Choosing moments to bound the energy of a C₁₄H₁₄ hydrocarbon with one hexagon in the Hubbard model

The molecule is C₁₄H₁₄, with the SMILES C=CC=CC=CC(=C)c1ccccc1. Its 14 carbons, numbered in that order, have one π orbital each, and the 14 bonds are 1–2–…–8, 9–10–11–12–13–14, 7–9 and 9–14. The Hamiltonian is H = −t Σ hᵢⱼ + U Σ nᵢ↑nᵢ↓, where hᵢⱼ = Σσ (c†ᵢσ cⱼσ + h.c.) hops along a bond. Here t = 1 and U = 3, so energies are in units of t.

E₀ is the lowest energy of this finite lattice model with 14 π electrons. Which of 10 families of constraints raise a lower bound on it most cheaply?

Bounds are rounded outwards (lower ones down, upper ones up). Unless stated otherwise, gaps and percentages come from the printed numbers.

The Hückel levels are ±2.226, ±1.848, ±1.602, ±1.168, ±1, ±0.765 and ±0.340, so 14 free electrons close a shell below a gap of 0.680, at a total of −17.90. With the interaction, the best determinant found, which breaks spin symmetry with |n↑ − n↓| up to 0.80, gives E₀ ≤ −8.2939, and a matrix-product state of bond dimension 200 gives E₀ ≤ −9.8432. Their difference, 1.5493, serves as the correlation energy.

A ground state makes the matrix ⟨A†B⟩ positive semidefinite for A, B in any list of operators, and has ⟨A†(Σnᵢ − 14)⟩ = 0, so the least ⟨H⟩ under these conditions is a lower bound. The first list has 1, cᵢσ, nᵢ, nᵢ↑nᵢ↓, cᵢ↑cᵢ↓, the spins Sᵢ and their adjoints. Averaging over spin rotations, particle–hole conjugation and the symmetry (10↔14, 11↔13) leaves 325 unknown moments, and the bound is −17.8972, which up to rounding is no better than dropping the interaction. No state has the optimal moments found. They make atom 2 empty, single and double with probabilities p₀ = 0.000, p₁ = 1.000 and p₂ = 0.000, for which Cauchy–Schwarz limits √(⟨h₁₂⟩² + ⟨h₂₃⟩²) to √(8p₁)(√p₀ + √p₂) = 0.00, yet they have √(1.725² + 0.988²) = 1.99.

At atom 7 the equations of motion are
  [c₇↑, H] = −c₆↑ − c₈↑ − c₉↑ + 3n₇↓c₇↑,
  [n₇↓c₇↑, H] = 3n₇↓c₇↑ − (n₇↓c₆↑ − S⁻₇c₆↓ + c†₆↓c₇↑c₇↓) − (n₇↓c₈↑ − S⁻₇c₈↓ + c†₈↓c₇↑c₇↓) − (n₇↓c₉↑ − S⁻₇c₉↓ + c†₉↓c₇↑c₇↓).
They suggest some of these 10 candidates, each taken together with adjoints, spin-rotated images and i ↔ j:
- Hubbard operators: nᵢ↓cᵢ↑ on the 14 atoms
- bond hops: c†ᵢσ cⱼσ′ on the 14 bonds
- spin-dressed electrons: Sᶻᵢcⱼ↑ + S⁻ᵢcⱼ↓ on the 14 bonds
- pair-dressed holes: c†ⱼ↓cᵢ↑cᵢ↓ on the 14 bonds
- assisted hops: Σσ (nᵢ,−σ − ½)c†ᵢσ cⱼσ on the 14 bonds
- spin-dressed Hubbard operators: Sᶻᵢ(nⱼ↓ − ½)cⱼ↑ + S⁻ᵢ(nⱼ↑ − ½)cⱼ↓ on the 14 bonds
- distant spin dressings: Sᶻᵢcₖ↑ + S⁻ᵢcₖ↓ on the 16 pairs i, k two bonds apart
- distant hops: c†ᵢσ cₖσ′ on the 16 pairs i, k two bonds apart
- two-site density matrices: ρ ⪰ 0 on the 14 bonds
- three-site density matrices: ρ ⪰ 0 on the 16 connected triples

Each round tries every candidate left. The table gives the share of the remaining gap that it closes, and in brackets the moments that it adds. Of those that close at least 2% and a third of the round's largest share, the best per added moment is kept. A row ends when its family is kept. We stop after six rounds. Figures for sets whose bounds aren't printed use unrounded values.

candidate | round 1 | round 2 | round 3 | round 4 | round 5 | round 6
Hubbard operators | 88% (99) | 82% (88)
bond hops | 86% (347) | 79% (347) | 7% (347) | 14% (334) | 2% (334) | 0% (284)
spin-dressed electrons | 0% (235) | 43% (224) | 55% (340)
pair-dressed holes | 51% (213) | 26% (213) | 11% (329) | 7% (543) | 10% (733) | 10% (659)
assisted hops | 45% (701) | 34% (690) | 0% (690) | 0% (690) | 0.2% (666) | <0.1% (566)
spin-dressed Hubbard operators | 0% (259) | 15% (248) | 27% (340) | 39% (519)
distant spin dressings | 0% (271) | 17% (271) | 28% (399) | 42% (639) | 45% (855) | 43% (807)
distant hops | 0% (567) | 12% (567) | 0% (543) | 12% (506) | 0.4% (506) | 0% (493)
two-site density matrices | 35% (11)
three-site density matrices | 77% (453) | 65% (442) | 23% (418) | 23% (357) | 17% (307)

round | added | moments | largest block | seconds for the kept set | E₀ ≥ | gap/correlation energy
1 | two-site density matrices | 336 | 13 | 0.1 | −15.0848 | 338%
2 | Hubbard operators | 424 | 24 | 0.1 | −10.7896 | 61%
3 | spin-dressed electrons | 764 | 46 | 0.3 | −10.2724 | 28%
4 | spin-dressed Hubbard operators | 1283 | 68 | 0.8 | −10.1060 | 17%
5 | three-site density matrices | 1590 | 68 | 2.1 | −10.0611 | 14%
6 | distant spin dressings | 2397 | 92 | 4.7 | −9.9684 | 8.1%

The spin-dressed electrons work together with the two-site density matrices: they raise the bound by under 0.001 in round 1, but by 2.260 in round 2. Once the Hubbard operators are in, the gain from bond hops falls from 4.139 to 0.071. Leaving one family out of the final set multiplies its gap by 1.00 (two-site density matrices), 2.8 (Hubbard operators), 1.97 (spin-dressed electrons), 1.91 (spin-dressed Hubbard operators), 1.16 (three-site density matrices) and 1.74 (distant spin dressings).

Here are some uncertified moments of the optima found, beside the symmetry-averaged trial state's. Some spin correlations are left out.

moment | round 1 | round 2 | round 6 | trial state
⟨n₁↑n₁↓⟩ | 0.068 | 0.077 | 0.097 | 0.100
⟨n₂↑n₂↓⟩ | 0.068 | 0.124 | 0.130 | 0.130
⟨n₃↑n₃↓⟩ | 0.068 | 0.107 | 0.129 | 0.130
⟨n₄↑n₄↓⟩ | 0.058 | 0.112 | 0.131 | 0.133
⟨n₅↑n₅↓⟩ | 0.057 | 0.114 | 0.132 | 0.133
⟨h₁₂⟩ | 1.369 | 1.347 | 1.398 | 1.440
⟨h₂₃⟩ | 1.369 | 1.029 | 0.883 | 0.828
⟨h₃₄⟩ | 1.269 | 1.152 | 1.283 | 1.316
⟨h₄₅⟩ | 1.268 | 1.078 | 0.935 | 0.875
⟨h₅₆⟩ | 1.269 | 1.173 | 1.290 | 1.325
⟨S₁·S₂⟩ | – | – | −0.462 | −0.484
⟨S₂·S₃⟩ | – | – | −0.193 | −0.163
⟨S₃·S₄⟩ | – | – | −0.388 | −0.394
⟨S₄·S₅⟩ | – | – | −0.215 | −0.179

The mean occupations per one-electron orbital, each rounded on its own, are:

level | round 1 | round 2 | round 6 | trial state
−2.226 | 1.990 | 1.948 | 1.922 | 1.916
−1.848 | 1.990 | 1.927 | 1.899 | 1.893
−1.602 | 1.998 | 1.906 | 1.887 | 1.878
−1.168 | 1.970 | 1.841 | 1.849 | 1.839
−1.000 | 2.000 | 1.800 | 1.838 | 1.849
−0.765 | 1.962 | 1.714 | 1.782 | 1.799
−0.340 | 1.922 | 1.412 | 1.585 | 1.649
0.340 | 0.078 | 0.588 | 0.415 | 0.351
0.765 | 0.038 | 0.286 | 0.218 | 0.201
1.000 | 0.000 | 0.200 | 0.162 | 0.151
1.168 | 0.030 | 0.158 | 0.151 | 0.161
1.602 | 0.002 | 0.094 | 0.113 | 0.122
1.848 | 0.010 | 0.073 | 0.101 | 0.107
2.226 | 0.010 | 0.052 | 0.078 | 0.084

With the multipliers checked in interval arithmetic, the families kept give −9.9684 ≤ E₀ ≤ −9.8432. For other values of U, here is the bracket with the first list and Hubbard operators, and the share of it that one more family closes.

U | 1 | 2 | 4 | 8 | 16
E₀ ≤ | −14.669 | −11.988 | −8.184 | −4.636 | −2.409
E₀ ≥ | −14.856 | −12.562 | −9.394 | −6.000 | −3.340
bond hops | 0% | 3% | 4% | 2% | 1%
spin-dressed electrons | 54% | 56% | 54% | 54% | 57%
pair-dressed holes | 12% | 10% | 8% | 5% | 2%
assisted hops | 0% | 0% | 0% | 0% | 0%
spin-dressed Hubbard operators | 23% | 24% | 31% | 52% | 60%
distant spin dressings | 36% | 32% | 26% | 19% | 10%
distant hops | 0% | 0% | 0% | 0% | 0%
two-site density matrices | 0% | 0% | 0% | 0% | 0%
three-site density matrices | 12% | 18% | 27% | 40% | 53%